19 + 2 unequal charges on the sphere S² with the Coulomb repulsion 1/r

21 classical particles lie on the unit sphere in ℝ³: 19 of kind A with charge q = 1 and 2 of kind B with charge q = 3. A pair at chord distance r has the energy qq′ times 1/r. Enclose the lowest total energy E₀.

Bounds are rounded outwards (lower ones down, upper ones up). Unless stated otherwise, gaps come from the printed bounds.

With t = x·y = 1 − r²/2, two unit charges have f(t) = 1/(2 − 2t)^(1/2). The zonal polynomials of S² are P₁ = t, P₂ = (3t² − 1)/2, P₃ = (5t³ − 3t)/2, P₄ = (35t⁴ − 30t² + 3)/8, … By the addition theorem, Σ_ij z_i z_j P_k(t_ij) ≥ 0 for any weights z.

First take z = q. Then any h = Σ c_k P_k ≤ f with c₁, c₂, … ≥ 0 gives E₀ ≥ [625c₀ − 37h(1)]/2, as Σq = 25 and Σq² = 37. That is the Delsarte–Yudin problem for M = 625/37 ≈ 16.892 equal particles. If their low multipoles vanished, a particle's partners would have Σ t^j = M⟨t^j⟩ − 1, with the uniform average ⟨t^j⟩, that is −1, 4.6306, −1, 2.3784, −1, 1.4131, … The best h of degree m touches f at the nodes t of their Gauss or Radau rule, with weights w, and proves 18.5 Σ w f. The table uses the unrounded t and w.
m | t (w) | f(t) | lower bound
1 | −0.063 (15.89) | 0.6859 | 201.6
2 | −1 (3.92), 0.244 (11.97) | 0.5000, 0.8131 | 216.3
3 | −0.614 (7.73), 0.459 (8.16) | 0.5566, 0.9611 | 224.73
4 | −1 (1.67), −0.366 (7.78), 0.546 (6.44) | 0.5000, 0.6049, 1.049 | 227.58
5 | −0.815 (3.87), −0.157 (6.62), 0.592 (5.4) | 0.5248, 0.6573, 1.108 | 228.72
6 | −1 (0.5), −0.748 (3.86), −0.122 (6.27), 0.598 (5.27) | 0.5000, 0.5348, 0.6676, 1.115 | 228.81

A single h touches f at the same t for all pairs, whatever their charges. Instead give pairs of the kinds a and b their own h_ab = c_ab + Σ G_k[a, b] P_k ≤ f. If the matrices G_k are positive semidefinite, each multipole term T_k = ½ Σ_ij q_i q_j G_k[a_i, a_j] P_k(t_ij) is nonnegative, and E is a constant plus Σ_pairs qq′(f − h_ab) + Σ T_k. A certificate of degree 4, checked in interval arithmetic, is
h_AA = 0.84989 + 0.5922 P₁ + 0.3677 P₂ + 0.2001 P₃ + 0.0746 P₄
h_AB = 0.83185 + 0.5253 P₁ + 0.2812 P₂ + 0.1194 P₃ + 0.0316 P₄
h_BB = 0.80879 + 0.466 P₁ + 0.2151 P₂ + 0.0713 P₃ + 0.0134 P₄
The G_k pass an exact positivity test, with determinants 2.5×10⁻⁵, 1.9×10⁻⁵, 1.1×10⁻⁵, 1.1×10⁻⁶. The constant is qq′c_ab for each pair, less ½q² Σ_k G_k[a, a] for each particle:
E₀ ≥ 171 × 0.84989 + 114 × 0.83185 + 9 × 0.80879 − 9.5 × 1.2346 − 9 × 0.7658 = 228.8203.

Semidefinite programs give the best certificates. The middle columns are the dual optimum's nearest shell with at least 0.05 partners, as t (partners), and are uncertified.
degree | A around A | A around B | B around B | lower bound | seconds
1 | −0.023 (18) | −0.111 (19) | −0.206 (1) | 201.8 | 0.04
2 | 0.298 (13.7) | 0.172 (13.85) | 0.026 (1) | 216.7 | 0.07
4 | 0.624 (7.04) | 0.419 (8.95) | 0.178 (0.29) | 228.83 | 0.1
6 | 0.706 (4.87) | 0.487 (7.7) | −0.562 (0.86) | 231.095 | 0.1
8 | 0.712 (4.61) | 0.519 (6.81) | −0.851 (1) | 231.318 | 0.2
13 | 0.713 (4.57) | 0.523 (6.7) | −0.436 (0.95) | 231.338 | 0.4
22 | 0.713 (4.57) | 0.523 (6.7) | −0.437 (0.95) | 231.338 | 0.7

The best of 800 numerical descents (point group Cs) has its nearest pairs in these ranges (up to four in a row).
pairs | t (partners) | energy of all such pairs
A around A | 0.77 to 0.61 (4.53), 0.34 to 0.04 (5.26), −0.04 to −0.13 (0.63), −0.2 (0.21) | 140.021
A around B | 0.54 to 0.43 (7), −0.08 to −0.16 (6), −0.35 (0.5), −0.65 to −0.77 (4.5) | 86.113
B around B | −0.43 (1) | 5.325
So 231.338 ≤ E₀ ≤ 231.459. Relative to the correlation energy (the 62.54 saved over random positions), the gap is 4.2% with a single h of degree 6, and with matrices 47% at degree 1, 24% at 2, 4.2% at 4, 0.58% at 6, 0.23% at 8, 0.19% at 13 and 0.19% at 22.

From unrounded values, the last gap comes from f − h on AA pairs (36%), T₄ (12%), T₇ (12%), f − h on AB pairs (10%) and other terms, each no larger (30% in all). In the degree-22 certificate, the top eigenvectors of G₁, G₂, …, times the charges, weight a B 2.52, 2.07, 1.52, 0.89, 0.19, −0.57, −1.33 times as much as an A, against the charge ratio 3.